Building Bazley's bound for ¹Ag, ³B₃u and ¹B₃u in Li₂H₂⁶⁺ (square, R = 1.25 bohr)

Two electrons move in the continuum around fixed nuclei: Li(1), H(1), Li(2) and H(2) go round a square of side R, where R = 1.25. In atomic units Ĥ = h₁ + h₂ + 1/r₁₂, with h = −∇²/2 − 3/r_Li(1) − 1/r_H(1) − 3/r_Li(2) − 1/r_H(2). Energies omit the nuclear repulsion, 4·3/1.25 + 1/1.7678 + 9/1.7678 ≈ 15.257. The point group is D2h, with Li(1) at (0.88, 0, 0), H(1) at (0, 0.88, 0), Li(2) at (−0.88, 0, 0) and H(2) at (0, −0.88, 0). In each of the sectors ¹Ag (totally symmetric), ³B₃u (transforming like x) and ¹B₃u, the levels are E₀ ≤ E₁ ≤ …, with each multiplet counted once. Which configurations carry the lower bound on E₀?

Bounds are rounded outwards (lower ones down, upper ones up). Gaps and percentages come from the printed numbers.

The states of h below −1.63 are counted by the eigenvalues above 1 of its Birman–Schwinger kernel. Expanding that in 2024 Sturmians, with a bound on the rest, shows that eigenvalue number 28 is at most 0.967, so there are only 27: 7×ag + 5×b₃u + 4×b₂u + 4×b₁u + 2×b₁g + 2×b₂g + 2×b₃g + au. Gaussian orbitals |i⟩ approximate those, and 2×b₂u + 2×b₁u + 2×b₃u + 3×ag + b₁g + b₂g + b₃g more, marked °, allow for correlation. Bounds on their residuals prove h ≥ Σ eᵢ|i⟩⟨i| − 1.63(1 − P), where P projects on all 39. These are the main ones used below, with their radius about the centre of charge, their mean inverse distance from each kind of centre (which shows where they sit) and their e:

orbital | √⟨r²⟩ | ⟨1/r_Li(1)⟩ | ⟨1/r_H(1)⟩ | e
1ag | 0.942 | 1.68 | 0.89 | −8.110
1b₃u | 1.02 | 1.87 | 0.80 | −7.638
1b₂u | 1.20 | 0.81 | 1.17 | −4.880
2ag | 1.11 | 1.15 | 1.06 | −4.734
3ag | 1.8 | 0.70 | 0.67 | −3.530
2b₃u | 2.1 | 0.70 | 0.52 | −3.094
6ag | 3.1 | 0.42 | 0.42 | −2.000
5b₃u | 3.6 | 0.40 | 0.33 | −1.757
8ag° | 2.0 | 1.02 | 0.75 | −1.048
9ag° | 2.1 | 1.06 | 0.84 | −0.807
7b₃u° | 2.2 | 1.45 | 0.63 | −0.404

Without repulsion a configuration has its bare energy, the sum of its e. A state with an electron outside P is only known to lie above −8.110 − 1.63 = −9.740, a ceiling on every bound from these orbitals. Bazley's projection restores part of the repulsion: by Cauchy–Schwarz, 1/r₁₂ is at least the operator that is (Q r₁₂ Q)⁻¹ on a set Q of configurations and 0 elsewhere, so that replacement lowers every level. A bound is set either by an eigenvalue of the matrix inside Q or by something left outside. Q starts from the lowest configuration. Each later step adds the lowest one outside if that holds the bound down, and otherwise the one that gains most at that step. The first few give a certificate: with their bare energies D on a diagonal and a rounded matrix M ≥ Q r₁₂ Q, completing squares in D + M⁻¹ − x leaves as many negative ones as there are eigenvalues below x. That is done with the exact M⁻¹ and shown rounded, without terms under 0.0005, and rounding M and x can leave it a little below the table's row for the same configurations. The conclusions use each table's last row, and not these short certificates.

¹Ag has 10·11/2 (ag⊗ag) + 7·8/2 (b₃u⊗b₃u) + 6·7/2 (b₂u⊗b₂u) + 6·7/2 (b₁u⊗b₁u) + 3·4/2 (b₁g⊗b₁g) + 3·4/2 (b₂g⊗b₂g) + 3·4/2 (b₃g⊗b₃g) + 1·2/2 (au⊗au) = 144 configurations. From above, 128 correlated Gaussians give −15.2948, which leaves 0.9252 to recover from bare (1ag)².

added to Q | its bare energy | bound set by | E₀ ≥ | recovered
(1ag)² | −8.110 − 8.110 = −16.220 | Q's matrix | −15.383 | 90.5%
1ag 3ag | −8.110 − 3.530 = −11.640 | Q's matrix | −15.366 | 92.3%
(1b₃u)² | −7.638 − 7.638 = −15.276 | Q's matrix | −15.354 | 93.6%
1ag 9ag° | −8.110 − 0.807 = −8.917 | Q's matrix | −15.349 | 94.1%
1ag 6ag | −8.110 − 2.000 = −10.110 | Q's matrix | −15.343 | 94.8%
1ag 2ag | −8.110 − 4.734 = −12.844 | Q's matrix | −15.341 | 95.0%
(1b₂u)² | −4.880 − 4.880 = −9.760 | Q's matrix | −15.340 | 95.1%
all 144 |  | Q's matrix | −15.318 | 97.5%

For the first three, with x = −15.355:

rows of M | rows of M⁻¹, to four decimals | diagonal of D + M⁻¹ − x
1.195  −0.226  −0.491 | 1.0161  0.1059  0.3877 | 0.1511
−0.226  1.861  0.084 | 0.1059  0.5500  0.0046 | 4.2650
−0.491  0.084  1.264 | 0.3877  0.0046  0.9414 | 1.0204

The quadratic form is about 4.265(v₂ + 0.025v₁ + 0.001v₃)² + 1.020(v₃ + 0.380v₁)² + 0.0013v₁². Outside Q nothing is below 1ag 2ag at −12.844, so E₀ ≥ −15.355, against the table's −15.354.

³B₃u has 10·7 (ag⊗b₃u) + 6·3 (b₂u⊗b₁g) + 6·3 (b₁u⊗b₂g) + 3·1 (b₃g⊗au) = 109 configurations. From above, 128 correlated Gaussians give −15.1189, which leaves 0.6291 to recover from bare 1ag 1b₃u.

added to Q | its bare energy | bound set by | E₀ ≥ | recovered
1ag 1b₃u | −8.110 − 7.638 = −15.748 | Q's matrix | −15.168 | 92.2%
1b₃u 2ag | −7.638 − 4.734 = −12.372 | Q's matrix | −15.155 | 94.3%
1b₃u 3ag | −7.638 − 3.530 = −11.168 | Q's matrix | −15.147 | 95.5%
1ag 2b₃u | −8.110 − 3.094 = −11.204 | Q's matrix | −15.145 | 95.9%
1ag 7b₃u° | −8.110 − 0.404 = −8.514 | Q's matrix | −15.143 | 96.2%
1ag 5b₃u | −8.110 − 1.757 = −9.867 | Q's matrix | −15.142 | 96.3%
1b₃u 8ag° | −7.638 − 1.048 = −8.686 | Q's matrix | −15.141 | 96.5%
all 109 |  | Q's matrix | −15.130 | 98.2%

For the first three, with x = −15.148:

rows of M | rows of M⁻¹, to four decimals | diagonal of D + M⁻¹ − x
1.725  −0.273  −0.210 | 0.6057  0.1114  0.0684 | 0.0057
−0.273  1.511  −0.044 | 0.1114  0.6827  0.0277 | 3.4587
−0.210  −0.044  1.932 | 0.0684  0.0277  0.5257 | 4.5057

The quadratic form is about 4.506(v₃ + 0.015v₁ + 0.006v₂)² + 3.459(v₂ + 0.032v₁)² + 0.0011v₁². Outside Q nothing is below 1ag 2b₃u at −11.204, so E₀ ≥ −15.148, against the table's −15.147.

¹B₃u has 10·7 (ag⊗b₃u) + 6·3 (b₂u⊗b₁g) + 6·3 (b₁u⊗b₂g) + 3·1 (b₃g⊗au) = 109 configurations. From above, 128 correlated Gaussians give −14.0559, which leaves 1.6921 to recover from bare 1ag 1b₃u.

added to Q | its bare energy | bound set by | E₀ ≥ | recovered
1ag 1b₃u | −8.110 − 7.638 = −15.748 | Q's matrix | −14.402 | 79.5%
1b₃u 2ag | −7.638 − 4.734 = −12.372 | Q's matrix | −14.355 | 82.3%
1ag 2b₃u | −8.110 − 3.094 = −11.204 | Q's matrix | −14.339 | 83.3%
1b₃u 3ag | −7.638 − 3.530 = −11.168 | Q's matrix | −14.328 | 83.9%
1ag 7b₃u° | −8.110 − 0.404 = −8.514 | Q's matrix | −14.318 | 84.5%
1ag 5b₃u | −8.110 − 1.757 = −9.867 | Q's matrix | −14.307 | 85.2%
1b₃u 9ag° | −7.638 − 0.807 = −8.445 | Q's matrix | −14.298 | 85.7%
all 109 |  | Q's matrix | −14.189 | 92.1%

For the first three, with x = −14.342:

rows of M | rows of M⁻¹, to four decimals | diagonal of D + M⁻¹ − x
0.744  −0.211  −0.152 | 1.4293  0.2328  0.0937 | 0.0233
−0.211  1.261  0.085 | 0.2328  0.8331  −0.0168 | 2.8031
−0.152  0.085  2.107 | 0.0937  −0.0168  0.4820 | 3.6200

The quadratic form is about 3.620(v₃ + 0.026v₁ − 0.005v₂)² + 2.803(v₂ + 0.083v₁)² + 0.0014v₁². Outside Q nothing is below 1b₃u 3ag at −11.168, so E₀ ≥ −14.342, against the table's −14.339.

Taking out of the full Q every configuration with an orbital of one symmetry lowers the bounds by:

orbitals | ¹Ag | ³B₃u | ¹B₃u
ag | 0.902 (to bare (1ag)²) | 0.618 (to bare 1ag 1b₃u) | 1.559 (to bare 1ag 1b₃u)
b₃u | 0.013 | 0.618 (to bare 1ag 1b₃u) | 1.559 (to bare 1ag 1b₃u)
b₂u | 0.006 | 0.002 | 0.019
b₁u | 0.005 | 0.001 | 0.020
b₁g | 0.001 | 0.002 | 0.019
b₂g | 0.001 | 0.001 | 0.020
b₃g | 0.001 | under 0.001 | under 0.001
au | under 0.001 | under 0.001 | under 0.001

The full bounds took 25 s. In the vector that attains each (uncertified), the slack comes from the projected repulsion and from replacing h by e. Those two parts reach from the unrounded bound up to that vector's own true energy, and so need not add up to the gap to the Gaussians' upper bound. That gap is also given relative to the ionization energy (the ion's ground energy, from a separate trial function, less this level's upper bound: −8.106 + 15.294 = 7.188 for ¹Ag, −8.106 + 15.118 = 7.012 for ³B₃u, −8.106 + 14.055 = 5.949 for ¹B₃u).

sector | leading weights | true − projected repulsion | ⟨h₁ + h₂⟩ − bare | gap
¹Ag | (1ag)² 0.850, (1b₃u)² 0.148, 1ag 3ag 0.0010 | 0.7696 − 0.7521 = 0.0175 | 0.0086 | 0.0232 (0.32%)
³B₃u | 1ag 1b₃u 0.998, 1b₃u 2ag 0.0012, 1b₃u 3ag 0.00029 | 0.6126 − 0.6105 = 0.0021 | 0.0093 | 0.0111 (0.16%)
¹B₃u | 1ag 1b₃u 0.980, 1b₃u 2ag 0.012, 1ag 2b₃u 0.0027 | 1.6157 − 1.4762 = 0.1395 | 0.0123 | 0.1331 (2.2%)